Squares of spin sums for a Heisenberg magnet on a graph of seven sites and twelve bonds

Site i has spin sᵢ and spin vector Sᵢ (ħ = 1). Enclose the lowest eigenvalue E₀ of
  (a) H = 2S₁·S₂ + 2S₁·S₃ + 3S₂·S₃ + 3S₂·S₄ + 3S₂·S₅ + 3S₃·S₄ + 3S₃·S₅ + 2S₃·S₆ + 2S₃·S₇ + 3S₄·S₅ + 2S₄·S₇ + 2S₅·S₆, with spin 2 on sites 1, 2, 4, 5, 6 and 7; 5/2 on site 3
  (b) H = 3S₁·S₂ + S₁·S₃ + 3S₂·S₃ + 3S₂·S₄ + 3S₂·S₅ + 3S₃·S₄ + 3S₃·S₅ + S₃·S₆ + S₃·S₇ + 3S₄·S₅ + 3S₄·S₇ + 3S₅·S₆, with all spins 1

Bounds are rounded outwards (lower ones down, upper ones up). Percentages come from the rounded numbers as printed, and those for product states are rounded up.

(a) Each Sᵢ² is a number, so any diagonal may be added to the matrix of couplings. The diagonal (3, 13/3, 5, 13/3, 13/3, 3, 3) makes it positive semidefinite:
  2H + 3S₁² + (13/3)S₂² + 5S₃² + (13/3)S₄² + (13/3)S₅² + 3S₆² + 3S₇² = (1/3)(3S₁ + 2S₂ + 2S₃)² + (1/3)(2S₃ + 2S₅ + 3S₆)² + (1/3)(2S₃ + 2S₄ + 3S₇)² + (1/9)(5S₂ + 3S₃ + 5S₄ + 5S₅)² + (2/9)(S₂ + S₄ + S₅)².
So E₀ ≥ −[3·6 + (13/3)·6 + 5·(35/4) + (13/3)·6 + (13/3)·6 + 3·6 + 3·6]/2 = −703/8 = −87.875. Not every square can vanish:
  (3S₁ + 2S₂ + 2S₃)² ≥ 5. With A = S₁ and B = S₂ + S₃ it equals 6(A + B)² + 3A² − 2B², which is least when A + B, A and B have the spins 1/2, 2 and 5/2.
  (2S₃ + 2S₅ + 3S₆)² ≥ 5. With A = S₃ + S₅ and B = S₆ it equals 6(A + B)² − 2A² + 3B², which is least when the spins are 1/2, 5/2 and 2.
  (2S₃ + 2S₄ + 3S₇)² ≥ 5. With A = S₃ + S₄ and B = S₇ it equals 6(A + B)² − 2A² + 3B², which is least when the spins are 1/2, 5/2 and 2.
  (5S₂ + 3S₃ + 5S₄ + 5S₅)² ≥ 75/4. With A = S₂ + S₄ + S₅ and B = S₃ it equals 15(A + B)² + 10A² − 6B², which is least when the spins are 1/2, 2 and 5/2.
This adds [(1/3)·5 + (1/3)·5 + (1/3)·5 + (1/9)·(75/4)]/2, and E₀ ≥ −253/3 ≥ −84.3334.

For an upper bound, take coherent spins in a plane, with sites 1 to 7 at 0°, 120°, 210°, 0°, 300°, 60°, 90°. Each bond gives its coupling times sᵢsⱼ times a cosine. Leaving out any zeros, ⟨H⟩ = 8·(−1/2) + 10·(−√3/2) + 12·(−1/2) + 12·(−1) + 15·(−√3/2) + 10·(−√3/2) + 10·(−1/2) + 12·(1/2) + 8·(−1/2) = −25 − 35√3/2 ≤ −55.3108. For classical vectors of lengths sᵢ the same identity gives H ≥ −477/8, so no product state is more than 7.8% deeper.

To do better, take the state with
  S₃ and S₁ + S₄ + S₆ + S₇ (spin 8) coupled to spin 11/2 up, with scalar product −45/2 and ⟨S₁ᶻ⟩ = ⟨S₄ᶻ⟩ = ⟨S₆ᶻ⟩ = ⟨S₇ᶻ⟩ = 99/52, ⟨S₃ᶻ⟩ = −55/26
  the singlet S₂·S₅ = −6
In a group of sites at its largest spin p, Sᵢ acts as sᵢ/p times the group's spin, and an inner bond gives sᵢsⱼ. The moments follow from a rule: if spins p and q are coupled to total spin S with Sᶻ = S, the first has the mean z component [S(S+1) + p(p+1) − q(q+1)]/(2S + 2). A bond between separate factors of the state gives ⟨Sᵢᶻ⟩⟨Sⱼᶻ⟩. This gives ⟨H⟩ = 2·(−45/8) + 3·(−6) + 3·(−45/8) + 2·(−45/8) + 2·(−45/8) + 2·4 = −485/8 = −60.625.

Hence −84.3334 ≤ E₀ ≤ −60.625, a gap of 39% of the trial energy's depth below the spectrum's mean (at 0).

(b) The diagonal (3, 6, 5/2, 6, 6, 3, 3) makes the couplings positive semidefinite:
  2H + 3S₁² + 6S₂² + (5/2)S₃² + 6S₄² + 6S₅² + 3S₆² + 3S₇² = (1/3)(3S₁ + 3S₂ + S₃)² + (1/3)(S₃ + 3S₅ + 3S₆)² + (1/3)(S₃ + 3S₄ + 3S₇)² + (1/3)(3S₂ + 2S₃ + 3S₄ + 3S₅)² + (1/6)S₃².
So E₀ ≥ −[3·2 + 6·2 + (5/2)·2 + 6·2 + 6·2 + 3·2 + 3·2]/2 = −59/2 = −29.5. Also
  (3S₁ + 3S₂ + S₃)² ≥ 2. With A = S₁ + S₂ and B = S₃ it equals 3(A + B)² + 6A² − 2B², which is least when the spins are 1, 0 and 1.
  (S₃ + 3S₅ + 3S₆)² ≥ 2. With A = S₃ and B = S₅ + S₆ it equals 3(A + B)² − 2A² + 6B², which is least when the spins are 1, 1 and 0.
  (S₃ + 3S₄ + 3S₇)² ≥ 2. With A = S₃ and B = S₄ + S₇ it equals 3(A + B)² − 2A² + 6B², which is least when the spins are 1, 1 and 0.
  (3S₂ + 2S₃ + 3S₄ + 3S₅)² ≥ 2. With A = S₂ + S₄ + S₅ and B = S₃ it equals 6(A + B)² + 3A² − 2B², which is least when the spins are 0, 1 and 1.
  S₃² ≥ 2, as its spin is at least 1.
This adds [(1/3)·2 + (1/3)·2 + (1/3)·2 + (1/3)·2 + (1/6)·2]/2, and E₀ ≥ −28.

For an upper bound, take coherent spins in a plane, with sites 1 to 7 at 0°, 180°, 0°, 60°, 270°, 120°, 240°. Then ⟨H⟩ = 3·(−1) + 1 + 3·(−1) + 3·(−1/2) + 3·(1/2) − 1/2 − 1/2 + 3·(−√3/2) + 3·(−1) + 3·(−√3/2) = −9 − 3√3 ≤ −14.1961. For classical vectors the same identity gives H ≥ −59/4, so no product state is more than 4.0% deeper.

To do better, take the state with
  S₂ and S₁ + S₃ (spin 2) coupled to spin 1 up, with scalar product −3 and ⟨S₁ᶻ⟩ = ⟨S₃ᶻ⟩ = 3/4, ⟨S₂ᶻ⟩ = −1/2
  S₄ + S₆ (spin 2) and S₅ + S₇ (spin 2) coupled to spin 0, with scalar product −6
This gives ⟨H⟩ = 3·(−3/2) + 1 + 3·(−3/2) + 3·(−3/2) + 3·(−3/2) + 3·(−3/2) = −43/2 = −21.5.

Hence −28 ≤ E₀ ≤ −21.5, a gap of 30% of the trial energy's depth below the spectrum's mean (at 0). Numerically (uncertified) E₀ ≈ −22.8608, so the lower bound has 79% of the slack.